Quantum bond vibrations in phenalenyl, C₁₃H₉

In a Su–Schrieffer–Heeger model without Coulomb terms, 13 π electrons in all, each of spin ½, move on 13 carbon atoms, bonded along 1–2–3–4–5–6–7–8–9–10–11–12–1, 3–13–7, 11–13. The one-electron matrix h has −t on each of the 15 bonds, and each t is the coordinate of its own untruncated oscillator, with the potential (t − 1)²/κ and the quantum ω. In units of an unstrained bond's hopping, κ = 1 and ω = 0.2. Enclose the ground energy E, counted from the free oscillators' zero-point energy.

Bounds are rounded outwards (lower ones down, upper ones up), and both terms of a bond's energy are rounded so as to lower it. The tables' gaps come from the printed numbers.

At t = 1, det(x + h) = x(x − 1)³(x + 1)³(x² − 3)²(x² − 6). The occupied Hückel levels are −2.449, −1.732, −1.732, −1.000, −1.000, −1.000, 0, the last singly, which before rounding give −17.827. A Lewis structure that doubles 1–12, 3–13, 4–5, 6–7, 8–9, 10–11, at t = 2, gives E ≤ −6·3 = −18.

At any geometry the electrons' energy is at least −tr|X|, with X = h − μ, and tr|X| ≤ tr(A + XA⁻¹X)/2 for every matrix A > 0. That is quadratic in the t's, so H lies above a set of softened harmonic oscillators. For μ = 0 and a diagonal A, each atom adds −A/2. A bond gains −ct², with c the mean of 1/A on its two atoms, and its ground energy is −c/(1 − κc) + (ω/2)(√(1 − κc) − 1).
A = 2.5, as in McClelland's bound, gives E ≥ −13·1.25 − 15(0.6667 + 0.0226) = −26.5895. Better, take A = 2.4 on the nine atoms with two bonds and 2.8 on the four atoms with three bonds:
six bonds of type 2–2: c = 5/12, 1 − κc = 7/12, energy −0.7143 − 0.0237
six bonds of type 2–3: c = 65/168, 1 − κc = 103/168, energy −0.6311 − 0.0217
three bonds of type 3–3: c = 5/14, 1 − κc = 9/14, energy −0.5556 − 0.0199
So E ≥ −(9·2.4 + 4·2.8)/2 − 6·0.738 − 6·0.6528 − 3·0.5755 = −26.4713.

From above, relaxing the bonds to t = 1 + κp, with p the bond order, moves the levels to −3.84, −2.80, −2.80, −1.63, −1.60, −1.60, 0, at an elastic cost of 5.358. From the unrounded levels, that determinant gives E ≤ −23.184, and mixing in states with one phonon and one electron–hole pair gives E ≤ −23.309 (20 ms). The tables give upper minus lower bound relative to the upper bound's gain over Hückel, here 5.482. The choice A = |X|, with μ at the Fermi level, makes the inequality exact at one geometry, but here μ lies on the half-filled level, so |X| is singular. The first two rows are worked above, and the last bound is a separate certificate with a full matrix A.
A | E ≥ | gap
a number | −26.5895 | 60%
by number of bonds | −26.4713 | 58%
optimized (7 ms) | −23.966 | 12%

The optimized A leaves frequencies of 0.42, 0.44, 0.44, 0.50, 0.50, 0.52, 0.70, 0.70, 0.71, 0.75, 0.75, 0.76, 0.78, 0.78, 0.80 times ω. Against the determinant it loses 0.782, 30% of that in the potential's minimum and 70% in zero-point energy, while the phonon admixture gains 0.125. Uncertified:
bonds | relaxed t | mean t in the lower bound
1–2, 1–12, 4–5, 5–6, 8–9, 9–10 | 1.67 | 1.66
2–3, 3–4, 6–7, 7–8, 10–11, 11–12 | 1.55 | 1.54
3–13, 7–13, 11–13 | 1.53 | 1.52

one change | range of relaxed t | E ≥, optimized A | E ≤ | gap
ω = 0.03 | as above | −23.449 | −23.205 | 4.5%
ω = 0.3 | as above | −24.229 | −23.363 | 16%
ω = 0.5 | as above | −24.718 | −23.460 | 22%
ω = 1 | as above | −25.828 | −23.655 | 37%
κ = 0.1 | 1.05 to 1.07 | −18.518 | −18.381 | 25%
κ = 0.2 | 1.11 to 1.13 | −19.147 | −18.933 | 19%
κ = 0.3 | 1.16 to 1.20 | −19.765 | −19.484 | 17%
κ = 1.2 | 1.64 to 1.81 | −25.150 | −24.396 | 11%
κ = 1.5 | 1.79 to 2.01 | −26.921 | −26.023 | 11%